Rydberg blockade on a 13-site patch of the triangular lattice, at detuning Δ = 1

13 atoms sit on a triangular grid of spacing 1 (dots are empty):
 .   1   2   .
   3   .   4
 5   6   7   8
   9  10  11
 .  12  13   .
A radius of 1.9 blockades 39 pairs. No such pair may be doubly excited. In units of half the Rabi frequency, H = −Σ σˣᵢ − Δk on the allowed configurations, where k counts excited atoms and Δ = 1. Bound the lowest energy E₀.

Bounds, including those on Hψ/ψ, ⟨k⟩ and the cliques' levels, are rounded outwards (lower ones down, upper ones up). Widths come from the printed bounds.

Keeping the blockade only inside the cliques {1,2,3}, {4,7,8,11}, {5,6}, {9,10,12,13} enlarges the space, which can only lower the energy. Each clique is then a superatom whose drive grows as √size, with lowest level −(1 + √(1 + 4×4))/2 > −2.562, −(1 + √(1 + 4×3))/2 > −2.303 and −(1 + √(1 + 4×2))/2 = −2, so E₀ ≥ −2×2.562 − 2.303 − 2 = −9.427.

Off-diagonal elements are ≤ 0, so E₀ ≥ min Hψ/ψ for any ψ > 0 (Barta). The N(k) configurations with k excitations leave at most F(k) atoms free to be excited. Take ψ = 0.73ᵏ. Then Hψ/ψ (last column) is lowest for an excited set that leaves the most free:
k | N | such a set | its free atoms | F | −k/0.73 − k − 0.73F ≥
0 | 1 | {} | {1…13} | 13 | −9.49
1 | 13 | {1} | {5,7…13} | 8 | −8.21
2 | 39 | {1,5} | {7,8,11,12,13} | 5 | −8.39
3 | 31 | {1,5,8} | {12,13} | 2 | −8.57
4 | 6 | {1,5,7,12} | {} | 0 | −9.48
So this ψ gives E₀ ≥ −9.49. From above, ψ = 0.8ᵏ weights the rows by N×0.64ᵏ ≈ 1, 8.32, 16.0, 8.13, 1.01. The unrounded weights give ⟨k⟩ ≥ 1.9947, so E₀ ≤ −(1 + 2/0.8)⟨k⟩ ≤ −6.98.

Now let ψ be any function of k. Barta gives E₀ ≥ −8.58 if every ratio r(k) = ψ(k+1)/ψ(k) has F(k)r(k) ≤ 8.58 − k − k/r(k−1). Rounding each down:
  r(0) = 8.58/13 → 0.66
  r(1) = (8.58 − 1 − 1/0.66)/8 → 0.758
  r(2) = (8.58 − 2 − 2/0.758)/5 → 0.788
  r(3) = (8.58 − 3 − 3/0.788)/2 → 0.886
and finally 8.58 − 4 − 4/0.886 ≈ 0.065 ≥ 0. This is a tridiagonal eigenproblem with squared off-diagonals (k+1)F(k) = 13, 16, 15, 8. Rayleigh's upper bound replaces F(k) by its mean (k+1)N(k+1)/N(k), giving 13, 2²×39/13 ≈ 12.0, 3²×31/39 ≈ 7.15, 4²×6/31 ≈ 3.10.

Or each excited atom brings its own factor:
atoms | neighbours | factor | true occupation ≈
1, 2 | 1: {2,3,4,6} | 0.86 | 0.29
5, 8 | 5: {3,6,9,10} | 0.8 | 0.55
12, 13 | 12: {6,9,10,11,13} | 0.8 | 0.29
3, 4 | 3: {1,2,5,6,7,9} | 0.51 | 0.02
9, 11 | 9: {3,5,6,7,10,12,13} | 0.42 | 0.02
10 | 10: {5…9,11,12,13} | 0.51 | 0.005
6, 7 | 6: {1,3,4,5,7,9,10,11,12} | 0.8 | 0.05
Of the 90 configurations, none is worse than the first of these three:
  {1,9,11} excited, none free: −3 − 1/0.86 − 2/0.42 ≥ −8.925
  {1,5,7,12} excited, none free: −4 − 1/0.86 − 3/0.8 ≥ −8.913
  {1,5,8,12} excited, none free: −4 − 1/0.86 − 3/0.8 ≥ −8.913
So E₀ ≥ −8.925, against −9.49 with one factor.

Barta's and Rayleigh's bounds, each optimized separately, with parameters counted after symmetry and widths relative to the 3.6068 that driving provably gains below −4:
  ψ(k), from the two tridiagonal eigenvalues (4 parameters): [−8.5702, −7.1063], 41%
  a factor per excited atom (7 parameters): [−8.9023, −7.5663], 37%
  × a function of k (10 parameters): [−8.1490, −7.5779], 16%
  × a factor per free atom (17 parameters): [−7.7899, −7.6027], 5.2%
  × pair factors at distance 2 in the blockade graph (34 parameters): [−7.6306, −7.6066], 0.67%
  eigenvector (all 90 configurations): [−7.6069, −7.6068]

Elsewhere ψ(k) gives [−2.63, −2.46] at Δ = −4, [−6.47, −5.42] at Δ = 0, [−11.28, −9.69] at Δ = 2 and [−80.40, −80.15] at Δ = 20. For large Δ the ends approach −4Δ − 8/Δ and −4Δ − 3.10/Δ.